A rational local energy for a cubic potential in three dimensions

(a) A particle in three dimensions has H = −∇² + V with V = 9r³ (ħ²/2m = 1). E₀ is its lowest energy. Bound E₀ by Barta's inequality, with a polynomial factor in the positive function, and by a trial state.
(b) E₀ is its lowest energy with angular momentum ℓ = 1. The rest is as in (a).
(c) E₀ is its lowest energy with angular momentum ℓ = 3. The rest is as in (a).

Bounds are rounded outwards (lower ones down, upper ones up). Gaps and percentages come from the rounded numbers as printed.

(a) The ground state has no node, so work among radial states. Here ∇²ψ = ψ″ + 2ψ′/r, with weight r².

If ψ > 0 and U = Hψ/ψ, the energy of any gψ is ∫ψ²(g′² + Ug²) with the same weight, so E₀ ≥ inf U.

Take ψ = φ = e^(−2r). Then
  ψ′/φ = −2
  ∇²ψ/φ = 4 − 4/r
  U = 9r³ − 4 + 4/r
  r(U − 9/2) = 9r⁴ − 17r/2 + 4 = r(r − 2/3)²(9r + 12) + 12(r − 83/144)² + 23/1728 ≥ 0
so E₀ ≥ 9/2 = 4.5.

Take ψ = (1 + 2r + 9r²)φ with φ = e^(−4r). Then
  ψ′/φ = −36r² + 10r − 2
  ∇²ψ/φ = 144r² − 184r + 38 − 4/r
  U = (81r⁵ + 18r⁴ + 9r³ − 144r² + 184r − 38 + 4/r)/(1 + 2r + 9r²)
  r(9r² + 2r + 1)(U − 55/8) = 81r⁶ + 18r⁵ + 9r⁴ − 1647r³/8 + 681r²/4 − 359r/8 + 4 = (r − 2/3)²[(r − 1/4)²(81r² + 333r/2 + 1887/16) + (405/4)(r − 1/8)²] + (25/192)(r − 2/5)² ≥ 0
so E₀ ≥ 55/8 = 6.875.

Upper bound. The mean energy of any trial state is at least E₀. The state ψ = e^(−a²r²/2) has ⟨rⁿ⁺²⟩/⟨rⁿ⟩ = (n + 3)/(2a²) and ⟨r⟩ = 2/(√π·a), and kinetic energy 3a²/2. So ⟨H⟩ = 3a²/2 + 36/(√π·a³), which has a minimum near a = 1.83, and a = 9/5 gives E₀ ≤ 243/50 + 500/(81√π) < 8.343.

So 6.875 ≤ E₀ ≤ 8.343, a gap of 18% of the zero-point energy. Numerically (uncertified) E₀ ≈ 8.3097. On the same scale the lower bounds 4.500 and 6.875 miss it by 46% and 17%, and the upper by 0.40%.

(b) Writing ψ = rYf(r), with Y a spherical harmonic, makes f a radial function in 5 dimensions, with ∇²f = f″ + 4f′/r and weight r⁴.

If f > 0 and U = Hf/f, the energy of any gf is ∫f²(g′² + Ug²) with the same weight, so E₀ ≥ inf U.

Take f = φ = e^(−3r). Then
  f′/φ = −3
  ∇²f/φ = 9 − 12/r
  U = 9r³ − 9 + 12/r
  r(U − 21/2) = 9r⁴ − 39r/2 + 12 = r(r − 5/6)²(9r + 15) + (75/4)(r − 4/5)² + r/12 ≥ 0
so E₀ ≥ 21/2 = 10.5.

Take f = (1 − 2r + 21r²/2)φ with φ = e^(−5r). It is positive, as 21r²/2 − 2r + 1 = (r − 1)² + 19r²/2. Then
  f′/φ = −105r²/2 + 31r − 7
  ∇²f/φ = 525r²/2 − 470r + 190 − 28/r
  U = (189r⁵/2 − 18r⁴ + 9r³ − 525r²/2 + 470r − 190 + 28/r)/(1 − 2r + 21r²/2)
  r(21r² − 4r + 2)(U − 13) = 189r⁶ − 36r⁵ + 18r⁴ − 798r³ + 992r² − 406r + 56 = (r − 1/3)²[(r − 5/6)²(189r² + 405r + 1891/4) + 128(r − 395/384)² + 229/384] + 8(r − 49/72)² + 455/648 ≥ 0
so E₀ ≥ 13.

Upper bound. The state f = e^(−a²r²/2) has ⟨rⁿ⁺²⟩/⟨rⁿ⟩ = (n + 5)/(2a²) and ⟨r⟩ = 8/(3√π·a), and kinetic energy 5a²/2. So ⟨H⟩ = 5a²/2 + 72/(√π·a³), which has a minimum near a = 1.89, and a = 15/8 gives E₀ ≤ 1125/128 + 4096/(375√π) < 14.952.

So 13.000 ≤ E₀ ≤ 14.952, a gap of 13% of the height above the bottom of the well. Numerically (uncertified) E₀ ≈ 14.9114. On the same scale the lower bounds 10.500 and 13.000 miss it by 30% and 13%, and the upper by 0.27%.

(c) Writing ψ = r³Yf(r), with Y a spherical harmonic, makes f a radial function in 9 dimensions, with ∇²f = f″ + 8f′/r and weight r⁸.

Take f = φ = e^(−4r). Then
  f′/φ = −4
  ∇²f/φ = 16 − 32/r
  U = 9r³ − 16 + 32/r
  r(U − 74/3) = 9r⁴ − 122r/3 + 32 = r(r − 1)²(9r + 18) + 27(r − 88/81)² + 32/243 ≥ 0
so E₀ ≥ 74/3 > 24.66.

Take f = (1 − 13r/4 + 4r²)φ with φ = e^(−13r/2). It is positive, as 4r² − 13r/4 + 1 = 4(r − 1/2)² + 3r/4. Then
  f′/φ = −26r² + 233r/8 − 39/4
  ∇²f/φ = 169r² − 7189r/16 + 651/2 − 78/r
  U = (36r⁵ − 117r⁴/4 + 9r³ − 169r² + 7189r/16 − 651/2 + 78/r)/(1 − 13r/4 + 4r²)
  r(16r² − 13r + 4)(U − 137/5) = 144r⁶ − 117r⁵ + 36r⁴ − 5572r³/5 + 43069r²/20 − 7058r/5 + 312 = (r − 11/10)²[(r − 3/5)²(144r² + 198589r/540 + 123847/180) + 523r³/108 + 11r²/4] + 16(r − 7/8)² + 8207r/50000 + 2013/50000 ≥ 0
so E₀ ≥ 137/5 = 27.4.

Upper bound. The state f = e^(−a²r²/2) has ⟨rⁿ⁺²⟩/⟨rⁿ⟩ = (n + 9)/(2a²) and ⟨r⟩ = 128/(35√π·a), and kinetic energy 9a²/2. So ⟨H⟩ = 9a²/2 + 1152/(7√π·a³), which has a minimum near a = 1.99, and a = 2 gives E₀ ≤ 18 + 144/(7√π) < 29.61.

So 27.40 ≤ E₀ ≤ 29.61, a gap of 7.5% of the height above the bottom of the well. Numerically (uncertified) E₀ ≈ 29.557. On the same scale the lower bounds 24.66 and 27.40 miss it by 17% and 7.3%, and the upper by 0.18%.